Positive kernels for the spin-1 chain with XX couplings 1/r² and a transverse field

Each site n ∈ ℤ has a spin Sₙ of length 1 (ħ = 1), and

H = Σₙ Σᵣ J(r) (SˣₙSˣₙ₊ᵣ + SʸₙSʸₙ₊ᵣ) + Σₙ [−1.5 Sᶻₙ],

with J(r) = 1/r² for every r ≥ 1. Bound the ground-state energy per site, e, with no cut-off on the range.

Bounds are rounded outwards (lower ones down, upper ones up), and each term of a lower bound is rounded down. Gaps and percentages come from the printed numbers.

For a block of ℓ adjacent spins with total spin T, let Q(ℓ) = (Tˣ)² + (Tʸ)² ≥ 0. Summed over positions, it holds each pair at distance r < ℓ with weight 2(ℓ − r), and each [(Sˣₙ)² + (Sʸₙ)²] with weight ℓ. Since J = 1, 1/4, 1/9, 1/16, 1/25, 1/36, … is convex, the numbers a(ℓ) = [J(ℓ − 1) − 2J(ℓ) + J(ℓ + 1)]/2 are positive: a(4) = 47/3600, a(5) = 37/7200, a(6) ≈ 0.00243, a(7) ≈ 0.00129, …. Per site, the sum of a(ℓ)Q(ℓ) over ℓ ≥ 4 is ½G(0) [(Sˣₙ)² + (Sʸₙ)²] + Σᵣ G(r) [SˣₙSˣₙ₊ᵣ + SʸₙSʸₙ₊ᵣ], where G equals J for r ≥ 3 and continues inwards along a straight line, G(2) = 23/144, G(1) = 5/24 and G(0) = 37/144. G is called a positive kernel because this operator is nonnegative.

Taking that operator out of H leaves J − G = 19/24 at r = 1 and 13/144 at r = 2, the short-range terms, and the self-energy −(37/288) [(Sˣₙ)² + (Sʸₙ)²]. This is the sum of the translates of

K = (19/48) (Sˣ₁Sˣ₂ + Sʸ₁Sʸ₂ + Sˣ₂Sˣ₃ + Sʸ₂Sʸ₃) + (13/144) (Sˣ₁Sˣ₃ + Sʸ₁Sʸ₃) − (1/2) (Sᶻ₁ + Sᶻ₂ + Sᶻ₃) − (37/864) [(Sˣ₁)² + (Sʸ₁)² + (Sˣ₂)² + (Sʸ₂)² + (Sˣ₃)² + (Sʸ₃)²],

and so at least K's lowest level per site. The lowest sectors of K begin at −1.069 for total Sᶻ = 0 (7 states), −1.496 for 1 (6), −1.6878 for 2 (3) and −469/288 ≈ −1.628 for 3 (1). So e ≥ −1.6878.

A matrix-product state of bond dimension 24, with blocks of over 49 spins bounded piecewise by Cauchy–Schwarz, gives e ≤ −1.514. It has ⟨Q(4)⟩ = 3.32, ⟨Q(5)⟩ = 4.38, ⟨Q(6)⟩ = 4.96, ⟨Q(7)⟩ = 5.99 and ⟨Q(12)⟩ = 9.88. Its Σ a(ℓ)⟨Q(ℓ)⟩ over 4 ≤ ℓ ≤ 49 is 0.107, which is 62% of the gap from −1.514 down to −1.6878.

Using only blocks with ℓ ≥ 6 gives G(0), …, G(4) ≈ 0.1011, 0.0889, 0.0767, 0.0644, 0.0522, so J − G ≈ 0.9111, 0.1733, 0.0467, 0.0103. Sharing each remaining term unevenly among its copies on five spins gives

K = 0.2 (Sˣ₁Sˣ₂ + Sʸ₁Sʸ₂) + 0.25555 (Sˣ₂Sˣ₃ + Sʸ₂Sʸ₃) + 0.25555 (Sˣ₃Sˣ₄ + Sʸ₃Sʸ₄) + 0.2 (Sˣ₄Sˣ₅ + Sʸ₄Sʸ₅) + 0.05 (Sˣ₁Sˣ₃ + Sʸ₁Sʸ₃) + 0.0733 (Sˣ₂Sˣ₄ + Sʸ₂Sʸ₄) + 0.05 (Sˣ₃Sˣ₅ + Sʸ₃Sʸ₅) + 0.02335 (Sˣ₁Sˣ₄ + Sʸ₁Sʸ₄) + 0.02335 (Sˣ₂Sˣ₅ + Sʸ₂Sʸ₅) + 0.0103 (Sˣ₁Sˣ₅ + Sʸ₁Sʸ₅) − 0.25 Sᶻ₁ − 0.35 Sᶻ₂ − 0.3 Sᶻ₃ − 0.35 Sᶻ₄ − 0.25 Sᶻ₅ − 0.1 [(Sˣ₁)² + (Sʸ₁)²] + 0.05 [(Sˣ₂)² + (Sʸ₂)²] + 0.0494 [(Sˣ₃)² + (Sʸ₃)²] + 0.05 [(Sˣ₄)² + (Sʸ₄)²] − 0.1 [(Sˣ₅)² + (Sʸ₅)²].

The lowest sectors of K begin at −1.463 for total Sᶻ = 2, −1.550 for 3, −1.57173 for 4 and −1.5506 for 5. So e ≥ −1.5718 − 0.0003 (rounding of the couplings) = −1.5721.

Below, couplings that fit in a cluster are bounded by minimizing over density matrices with equal left and right marginals. The longer ones are each set to their least value, about −1.414 J(r), or absorbed in a kernel that equals J at those distances. It is the straight line, or an optimized one that may hold any squares of weighted sums of 25 adjacent spins. A gap is the distance to −1.514 as a fraction of |e| ≈ 1.514.

spins | ΣJ beyond the cluster | bond by bond | gap | straight line | gap | optimized | gap | its time
3 | 0.39 | −2.059 | 36% | −1.639 | 8.3% | −1.610 | 6.3% | 0.1 s
4 | 0.28 | −1.957 | 29% | −1.598 | 5.5% | −1.579 | 4.3% | 0.1 s
5 | 0.22 | −1.833 | 21% | −1.571 | 3.8% | −1.556 | 2.8% | 0.4 s

Altogether −1.556 ≤ e ≤ −1.514. The lower bound comes from the table's optimized entry for five spins, by a separate certificate that is not printed. On five spins the optimized kernel leaves a gap of 0.042, 7.6 times smaller than the 0.319 from bounding far bonds one by one. The kernels there, and the uncertified means of SˣₙSˣₙ₊ᵣ + SʸₙSʸₙ₊ᵣ, are:

r | J | straight-line G | optimized G | mean with the optimized G | in the trial state
0 | – | 0.101 | 0.066 | – | –
1 | 1.0 | 0.089 | 0.047 | −0.400 | −0.357
2 | 0.25 | 0.077 | 0.037 | 0.400 | 0.326
3 | 0.11 | 0.064 | 0.033 | −0.400 | −0.291
4 | 0.063 | 0.052 | 0.034 | 0.400 | 0.260